Temple's bound with a proved gap for a 16-site piece of the square lattice in the Hubbard model

The sites, with one orbital each, lie on a square grid:

     1   2   3   4
 5   6       7   8   9
    10  11      12  13
        14  15  16

The 18 nearest-neighbour bonds are 1–2–3–4, 5–6, 7–8–9, 10–11, 12–13, 14–15–16, 1–6, 3–7, 4–8, 6–10, 8–12, 9–13, 11–14 and 12–16. The Hamiltonian is H = −t Σ hᵢⱼ + U Σ nᵢ↑nᵢ↓, where hᵢⱼ = Σσ (c†ᵢσ cⱼσ + h.c.) hops along a bond. Here t = 1 and U = 6, so energies are in units of t.

With four electrons and total spin 0, this finite lattice model has 5,440 multiplets, with energies E₀ ≤ E₁ ≤ …. We bound E₀ from both sides, using only products of the Hamiltonian with vectors.

Bounds are rounded outwards: lower ones (including Temple's ρ) down, and upper ones (the mean energies) up. Differences and percentages come from the printed numbers.

Temple's inequality says that a state with mean energy m and variance σ² gives E₀ ≥ m − σ²/(ρ − m), provided that m < ρ ≤ E₁. It follows from ⟨(H − E₀)(H − ρ)⟩ ≥ 0. A Ritz value for E₁ is an upper bound, so it can't serve as ρ. But the repulsion is positive, so no level Eⱼ falls as U grows, and at U = 0 all are known. The one-electron levels are ±2.5650, ±2.0153, ±1.8662, ±1.4374, ±1.1255, ±0.6731, ±0.3011 and 0 (twice). Listing their occupations from the lowest up, the free singlets begin:

level | occupations | energy
E₀ | 22 | −9.1606
E₁ | 211 | −9.0115
E₂ | 202 | −8.8624
E₃ | 2101 | −8.5827
E₄ | 121 | −8.4618
E₅ | 2011 | −8.4336
E₆ | 112 | −8.3127
E₇ | 21001 | −8.2708
E₈ | 20101 | −8.1217
E₉ | 1201 | −8.0330

The free E₁ gives ρ = −9.012, but at U = 6 the best trial state has m = −8.3847819, which is above it. So start from E₉ ≥ −8.033 and raise U in steps, with the start and the steps planned from the numerical low spectrum up to the final U. Eⱼ ≥ x means that at most j levels lie below x, so finding i of them in a window under x leaves at most j − i below the window, there and at all larger U. Residuals verify each value to 10⁻⁴ (0.1 s in all, without the planning).

U | known | eigenvalues found below that | conclusion
0.2 | E₉ ≥ −8.033 | −8.0466 | E₈ ≥ −8.047
0.7 | E₈ ≥ −8.047 | −8.0574, −8.1803, −8.1851 | E₅ ≥ −8.186
1.2 | E₅ ≥ −8.186 | −8.1943, −8.2467 | E₃ ≥ −8.247
2.7 | E₃ ≥ −8.247 | −8.2559 | E₂ ≥ −8.256
6 | E₂ ≥ −8.256 | −8.2784 | E₁ ≥ −8.279

So ρ = −8.279 is valid at U = 6, whereas such a chain from E₇ or E₈ is estimated to end near −8.55 or −8.46. The trial states are Lanczos vectors grown from the free ground singlet, which has Σ⟨nᵢ↑nᵢ↓⟩ = 0.02905 + 0.01005 + 0.01540 + 2×0.01197 + 0.00522 + 0.08672 + 0.08713 + 0.01299 + 0.03023 + 0.00802 + 0.02865 + 0.00853 + 0.00131 + 0.00019 + 0.00127 = 0.34870, and so m ≈ −9.1606 + 6×0.34870. The tridiagonal matrix begins with −7.07, 2.28, 6.20, 3.82, 2.28 on its diagonal and 3.19, 4.06, 8.27, 4.63 beside it. Lehmann's bound is Temple's for the vector of the same Krylov space that makes it highest. Widths are shares of the 1.32 that m gains in all.

Lanczos steps | m ≥ E₀ | σ² | ρ − m | Temple | width | Lehmann | width
0 | −7.068 | 10.2 | −1.211 | no bound | – | no bound | –
1 | −8.051 | 1.43 | −0.228 | no bound | – | no bound | –
2 | −8.161 | 0.571 | −0.118 | no bound | – | no bound | –
3 | −8.243 | 0.249 | −0.036 | no bound | – | no bound | –
4 | −8.276 | 0.152 | −0.003 | no bound | – | no bound | –
6 | −8.3147 | 0.0587 | 0.0357 | −9.96 | 125% | −9.16 | 64%
8 | −8.3333 | 0.0344 | 0.0543 | −8.97 | 48% | −8.57 | 18%
10 | −8.343 | 0.0246 | 0.064 | −8.73 | 29% | −8.45 | 8.1%
12 | −8.351 | 0.0175 | 0.072 | −8.60 | 19% | −8.407 | 4.2%
15 | −8.3614 | 0.02376 | 0.0824 | −8.65 | 22% | −8.389 | 2.1%
20 | −8.3818 | 0.00975 | 0.1028 | −8.477 | 7.2% | −8.3852 | 0.26%
25 | −8.38464 | 0.000523 | 0.10564 | −8.3896 | 0.38% | −8.38493 | 0.022%
30 | −8.384772 | 0.000023 | 0.105772 | −8.38499 | 0.017% | −8.384825 | 0.0040%
40 | −8.3847819 | 0.00000046 | 0.1057819 | −8.384787 | 0.00039% | −8.384784 | 0.00016%

Taking E₀ ≈ −8.3847819, after 20 steps the upper bound is off by 0.0030 and Temple's by 0.092. The inequality allows the admixed states to sit at ρ, 0.106 above E₀, while their typical excitation energy σ²/(m − E₀) is 0.00975/0.0030 ≈ 3.3. Temple's last bound is −8.384787, and Lehmann's best gives −8.384784 ≤ E₀ ≤ −8.3847819. This singlet is nondegenerate, with the next at least 0.1057819 higher.